Seven quantum particles joined as a network of 11 bonds: bounds from springs

Seven distinguishable particles of mass 1 move in the two-dimensional continuum at zero total momentum. They are bonded along 12, 13, 15, 17, 23, 34, 35, 45, 56, 57, 67, and H = Σpᵢ²/2mᵢ + Σ_bonds v(r), with ħ = 1. Bound the ground-state energy E for v = √r and v = r⁶.

Bounds are rounded outwards (lower ones down, upper ones up), and the constants in their formulas in the safe direction. Percentages come from the printed numbers.

If the kinetic energy is at least Σap², with each p conjugate to its bond, then E is at least the sum of the lowest levels e(a) of ap² + v. The naive split divides each particle's 1/2m equally among its bonds. Any springs kr²/2 on the bonds give a split that wastes nothing: if their ground state has ⟨r²⟩ = D on a bond, then a = kD²/2 and p = Σₗ⟨rₗ·r⟩pₗ/⟨r²⟩ (optimized Hall–Post). In the tables D, a and e are rounded down in turn, and sums count each bond of a row. For k = 1 the normal modes' z = ω² solve z⁶ − 22z⁵ + 192z⁴ − 844z³ + 1953z² − 2236z + 987 = 0, and are 1.26, 1.75, 3.14, 4.31, 5.39, 6.15, so Σω = ΣD ≈ 11.09.
bonds | naive a | D | a
12 | 1/8 + 1/4 = 3/8 | 1.07075 | 0.57325
13 | 1/8 + 1/8 = 1/4 | 0.92161 | 0.42468
15 | 1/8 + 1/10 = 9/40 | 0.89535 | 0.40082
17 | 1/8 + 1/6 = 7/24 | 1.01070 | 0.51075
23 | 1/4 + 1/8 = 3/8 | 1.07172 | 0.57429
34 | 1/8 + 1/4 = 3/8 | 1.07241 | 0.57503
35 | 1/8 + 1/10 = 9/40 | 0.90236 | 0.40712
45 | 1/4 + 1/10 = 7/20 | 1.05360 | 0.55503
56 | 1/10 + 1/4 = 7/20 | 1.05580 | 0.55735
57 | 1/10 + 1/6 = 4/15 | 0.94158 | 0.44328
67 | 1/4 + 1/6 = 5/12 | 1.09813 | 0.60294

For v = √r, scaling gives e(a) ≥ 1.51575 a^(1/5). The best springs obey k ∝ 1/D^(3/4), solved by iteration (0.06 s) and rounded.
bond | naive e | e at k = 1 | tuned k | D | a | e
12 | 1.245 | 1.35611 | 0.84 | 1.15334 | 0.55868 | 1.34914
13 | 1.148 | 1.27714 | 0.97 | 0.95365 | 0.44108 | 1.28685
15 | 1.124 | 1.26245 | 1 | 0.91770 | 0.42108 | 1.27497
17 | 1.184 | 1.32516 | 0.9 | 1.05698 | 0.50274 | 1.32098
23 | 1.245 | 1.35660 | 0.84 | 1.15562 | 0.56089 | 1.35021
34 | 1.245 | 1.35695 | 0.84 | 1.15284 | 0.55819 | 1.34891
35 | 1.124 | 1.26640 | 0.99 | 0.93036 | 0.42845 | 1.27940
45 | 1.228 | 1.34738 | 0.86 | 1.12690 | 0.54605 | 1.34299
56 | 1.228 | 1.34850 | 0.85 | 1.13748 | 0.54989 | 1.34487
57 | 1.163 | 1.28814 | 0.95 | 0.98317 | 0.45914 | 1.29722
67 | 1.272 | 1.36987 | 0.82 | 1.19357 | 0.58408 | 1.36120
Summing over bonds gives E ≥ 13.206 (naive), 14.55470 (k = 1) and 14.55674 (tuned k). Parabolas α + 0.366 kr²/2 that touch v lie above it, so envelope theory gives Σα + Σω ≤ 9.506 + 10.472 × √0.366, and E ≤ 15.842. A Gaussian with variances sD has ⟨H⟩ ≤ 2.6180/s + 12.048 s^(1/4), so E ≤ 14.644 at s = 0.894. Write it as exp(−ρ²/4s). Any function of this hyperradius ρ sees at most −0.87267∇² + 6.5765 √ρ in 12 dimensions, the operator that reproduces those terms, so E ≤ 14.624.
Thus 14.55674 ≤ E ≤ 14.624. Relative to the best upper bound, the three splits fall short by 9.7%, 0.47% and 0.46%, and the envelope misses by 8.3%. Tuning the springs closes 3% of the gap left at k = 1.

For v = r⁶, scaling gives e(a) ≥ 2.60938 a^(3/4). The best springs obey k ∝ D², solved by iteration (0.06 s) and rounded.
bond | naive e | e at k = 1 | tuned k | D | a | e
12 | 1.250 | 1.7190 | 0.97 | 1.10512 | 0.59232 | 1.7617
13 | 0.922 | 1.3727 | 0.8 | 0.99990 | 0.39992 | 1.3122
15 | 0.852 | 1.3144 | 0.77 | 0.98325 | 0.37221 | 1.2434
17 | 1.035 | 1.5764 | 0.92 | 1.07410 | 0.53069 | 1.6224
23 | 1.250 | 1.7214 | 0.97 | 1.10516 | 0.59236 | 1.7618
34 | 1.250 | 1.7230 | 0.98 | 1.10564 | 0.59899 | 1.7766
35 | 0.852 | 1.3299 | 0.77 | 0.98556 | 0.37396 | 1.2478
45 | 1.187 | 1.6779 | 0.95 | 1.09494 | 0.56947 | 1.7105
56 | 1.187 | 1.6831 | 0.95 | 1.09291 | 0.56736 | 1.7058
57 | 0.968 | 1.4175 | 0.81 | 1.01228 | 0.41500 | 1.3491
67 | 1.353 | 1.7854 | 1 | 1.12048 | 0.62773 | 1.8402
Summing over bonds gives E ≥ 12.106 (naive), 17.3207 (k = 1) and 17.3315 (tuned k). Parabolas α + 2.75 kr²/2 that touch v lie below it, so envelope theory gives Σα + Σω ≥ −5.841 + 10.550 × √2.75, and E ≥ 11.654. A Gaussian with variances sD has ⟨H⟩ ≤ 2.6377/s + 636.49 s³, so E ≤ 18.243 at s = 0.193. Functions of its hyperradius see at most −0.87924∇² + 0.23679 ρ⁶ in 12 dimensions, so E ≤ 17.935.
Thus 17.3315 ≤ E ≤ 17.935. Relative to the best upper bound, the three splits fall short by 33%, 3.4% and 3.4%, and the envelope misses by 35%. Tuning the springs closes 2% of the gap left at k = 1.